Is there a gap in a qubit chain with the move 010 ↔ 100?

Each site of an infinite chain has the states |0⟩, |1⟩, and H = Σhᵢ, where hᵢ acts on 3 consecutive sites as P₁ + (1/2)P₂, with orthogonal projectors on
P₁: |010⟩ − 2|100⟩
P₂: |001⟩
Bound Δ, the infimum of the positive spectrum over all finite defects and domain walls between zero-energy states.

All bounds are rounded outwards (lower ones down, upper ones up). The percentage width comes from the printed bounds, as does the percentage after “at least”, which is rounded down.

The moves conserve the count N(1). Up to period 3, the repeating patterns on which no term acts are 0, 1 and 011.

Upper bounds. H maps a finite defect in such patterns only to other shapes and positions of it, and any positive level among these is at least Δ (z is the Bloch phase per step, tried at ±1). A search of hundreds of defects for low levels gave these examples:
- …000 1 000… only hops, in steps of 1. On it 10H = 15 − 4z − 4z⁻¹. At z = 1 this is 7/10.
- …000 111… cannot move. On it H = 1/2.
- …111 00 111… and …111 010 111… form a closed class, which stays in place. On it 10H = [[13,−4], [−4,2]]. Here the lowest level is (15 − √185)/20 ≤ 0.0699265.

On 4 sites, h₁+h₂ splits the strings on which it acts into connected classes:
0001 (and 1 more with this spectrum): 1/2
0010 0100 1000: [[7,−4,0], [−4,10,−4], [0,−4,8]]/10, characteristic polynomial 50x³ − 125x² + 87x − 16, eigenvalues 0.292, 0.752, 1.46
0101 1001: [[2,−4], [−4,13]]/10, characteristic polynomial 10x² − 15x + 1, eigenvalues (15 − √185)/20, (15 + √185)/20
1010 1100: [[1,−2], [−2,4]]/5, eigenvalues 0, 1

On 5 sites, h₁+h₂+h₃ has these classes:
00001 (and 3 more with this spectrum): 1/2
00010 00100 01000 10000: [[7,−4,0,0], [−4,15,−4,0], [0,−4,10,−4], [0,0,−4,8]]/10, characteristic polynomial 100x⁴ − 400x³ + 533x² − 277x + 48, eigenvalues 0.373, 0.585, 1.18, 1.86
00101 01001 10001: [[7,−4,0], [−4,15,−4], [0,−4,13]]/10, eigenvalues 1/2, 11/10, 19/10
01010 01100 10010 10100 11000: [[4,−4,−4,0,0], [−4,8,0,0,0], [−4,0,15,−4,0], [0,0,−4,10,−4], [0,0,0,−4,8]]/10, characteristic polynomial 1250x⁵ − 5625x⁴ + 8925x³ − 5950x² + 1468x − 64, eigenvalues 0.0548, 0.440, 0.963, 1.19, …
01011 10011 (and 1 more with this spectrum): [[2,−4], [−4,13]]/10, characteristic polynomial 10x² − 15x + 1, eigenvalues (15 − √185)/20, (15 + √185)/20
11010 11100: [[1,−2], [−2,4]]/5, eigenvalues 0, 1

A short certificate, checked exactly, is M = 0.454{h₁,h₂} + 0.365{h₂,h₃} + 0.181{h₃,h₄} + 0.815{h₁,h₃} + 0.185{h₂,h₄} + {h₁,h₄} + ΣᵢΣ_P aᵢ(P) g(P) Pᵢ ≥ 0, where h = Σg(P) P:
projector | g | a₁, a₂, a₃, a₄ | g − Σa
P₁ | 1 | 0.411, 0.327, 0.172, 0.049 | 0.041
P₂ | 1/2 | 0.001, 0.201, 0.18, 0.077 | 0.041
The anticommutators have total weight 1 at each distance up to 3, as in H², and farther terms commute and have products ≥ 0. So the translates of M add up to at most H² − 0.041H, and Δ ≥ 0.041.

Lower bounds. Let εₘ be the least nonzero level of m consecutive terms with open ends. Terms more than 2 apart commute, so their products are ≥ 0, and ‖h‖ ≤ 1. Squaring the block and adding its translates, as Knabe did, then gives Δ ≥ (mεₘ − 2²)/(m − 2), which no length below makes positive. More flexibly, a semidefinite program makes Σᵢⱼhᵢhⱼ/(m − |i − j|) − γΣhᵢ/m + Y⊗1 − 1⊗Y ≥ 0 on the block, where Y acts on the excited states of m − 1 terms, within each class of strings that they connect. Over all translates Y cancels and only distant products are missing, so H² ≥ γH and Δ ≥ γ.
m | largest matrix | εₘ ≥ | in the class of | unknowns in Y | γ | seconds
3 | 5 | 0.0548 | 01010 | 12 | fails (≈ −0.10) | 0.02
4 | 9 | 0.0548 | 101010 | 42 | 0.0699264 | 0.07
5 | 14 | 0.0548 | 1101010 | – | not run | 0.01
6 | 28 | 0.0548 | 01101010 | – | not run | 0.03
7 | 48 | 0.0548 | 011101010 | – | not run | 0.04
8 | 90 | 0.0548 | 0111101010 | – | not run | 0.07
9 | 165 | 0.0548 | 01101101010 | – | not run | 0.1

What mattered at m = 4. Each version of that inequality is limited by a worst block state (uncertified), whose products at distance 0, 1, … add up to about the best γ, in units of its energy. With Y = 0 it has ≈0, 47, 40, 13% of its energy on successive terms, whereas Y forces equal shares.
version | % of its energy in the leading parts of h | products by distance | γ
Y = 0 | P₁: 61, P₂: 39 | 0.805, −0.607, −0.431, ≈0 | none
no products beyond distance 2 | P₂: 68, P₁: 32 | 0.6581, −0.5882, ≈0 | 0.0699264
full | P₂: 68, P₁: 32 | 0.6581, −0.5882, ≈0, ≈0 | 0.0699264

So 0.0699264 ≤ Δ ≤ 0.0699265, a width of under 0.001% of the upper bound. The level ε₉ ≤ 0.0549, with ≈0, ≈0, ≈0, ≈0, ≈0, ≈0, 31, 68, 1% of its energy on successive terms (averaged over its degenerate states), lies at least 21% below Δ: the ends put it inside the bulk gap.